Quantum energy of a crystal with the diamond structure at T = 1/10

An infinite crystal has lattice vectors (0, 2, 2), (2, 0, 2) and (2, 2, 0), with A of mass 1 at (0, 0, 0), (1, 1, 1). Each pair along a unit vector n has energy ½κ(n·(u − u′))² in its displacements, with κ = 2 at distance √3 and κ = 1 at distance 2√2. With ħ and Boltzmann's constant 1, bound W, the excess of the quantum over the classical mean energy per mode.

Bounds are rounded outwards (lower ones down, upper ones up), and the gaps between them come from the printed numbers.

W is the mean of g = T(y coth y − 1), y = 5√x, over the eigenvalues x = ω² of D, the matrix of force constants. As a sum of 2Tx/(x + ν²) over Matsubara frequencies ν, g(x) has derivatives of alternating sign. Since (a − b)² ≤ 2a² + 2b² for each spring, x is at most twice the highest ω² of one atom with the rest clamped, so x ≤ 40/3.

Each site has four springs of 2 and twelve springs of 1, so its own block of D has eigenvalues 20/3, 20/3, 20/3 and it adds to tr D² 3×(20/3)² + 4×4 + 12×1 = 484/3.

For k = 0, 1, …, the moments mₖ = ⟨xᵏ⟩ begin 1, 20/3, 484/9, 12806/27, 356335/81, 10255655/243, 33643057/81. The means of (40/3 − x)xᵏ begin 20/3, 316/9, 6554/27, 155905/81, 3997745/243, 107438687/729.

A Gauss, Radau or Lobatto rule replaces the spectrum by a few weighted nodes with the same moments up to order K, fixing none, one or both ends of x's range as nodes. The others are the roots of a polynomial that is orthogonal under the weight which vanishes at those ends. The rule integrates a Hermite interpolant of g, whose remainder has one sign, so rules with a node at 0 give lower bounds and the others upper bounds.
K = 1: Lobatto gives (1/2) g(0) + (1/2) g(40/3), so W ≥ 0.862.
   Gauss gives g(20/3), so W ≤ 1.191.
K = 2: Radau gives (21/121) g(0) + (100/121) g(121/15), so W ≥ 1.090.
   Radau gives (100/121) g(79/15) + (21/121) g(40/3) ≈ 0.866 + 0.300, so W ≤ 1.166.
K = 3: Lobatto gives 0.1191 g(0) + 0.7911 g(3277/474) + 0.08981 g(40/3) ≈ 0 + 0.9609 + 0.1550, so W ≥ 1.115.
   Gauss, from the roots of 126x² − 1563x + 3644, gives 0.4249 g(3.112) + 0.5751 g(9.293) ≈ 0.3323 + 0.8191, so W ≤ 1.152.
K = 4: Radau, from the roots of 16398x² − 232149x + 706042, gives 0.05698 g(0) + 0.4731 g(4.423) + 0.4699 g(9.734) ≈ 0 + 0.450 + 0.686, so W ≥ 1.136.
   Radau, from the roots of 23418x² − 261759x + 525922, gives 0.3452 g(2.626) + 0.62127 g(8.5515) + 0.033553 g(40/3) ≈ 0.2452 + 0.8463 + 0.0579, so W ≤ 1.150.
K = 5: Lobatto, from the roots of x² − 12.75464x + 33.36031, gives 0.03892 g(0) + 0.39661 g(3.6736) + 0.544785 g(9.08100) + 0.019687 g(40/3) ≈ 0 + 0.34042 + 0.76637 + 0.03397, so W ≥ 1.1407.
   Gauss, from the roots of 53640x³ − 1020822x² + 5552561x − 7560788, gives 0.2433 g(2.053) + 0.44780 g(6.6444) + 0.30887 g(10.334) ≈ 0.1500 + 0.5324 + 0.4656, so W ≤ 1.1480.

Gaps are relative to the last row's midpoint, W ≈ 1.15, and some odd K are skipped.
K | W ≥ | W ≤ | gap/W
6 | 1.1442 | 1.1476 | 0.30%
7 | 1.1450 | 1.1472 | 0.19%
8 | 1.1458 | 1.1470 | 0.10%
10 | 1.14636 | 1.14681 | 0.039%
12 | 1.14654 | 1.14673 | 0.017%
These rules and 12 exact moments took 0.7 s. The Wigner–Kirkwood series begins 50/9 − 6050/81 + 8003750/5103 − 159078125/4374 ≈ −34870, with growing terms. Over a range of T, K = 8 gives:
T | W ≥ | W ≤
2/5 | 0.859940 | 0.859946
1/5 | 1.04718 | 1.04747
1/10 | 1.1458 | 1.1470
1/20 | 1.1953 | 1.1970
1/40 | 1.2200 | 1.2220

The derivatives of √x alternate too, so the K = 12 rules put the zero-point energy per mode at 1.24613 ≤ ⟨ω⟩/2 ≤ 1.24672.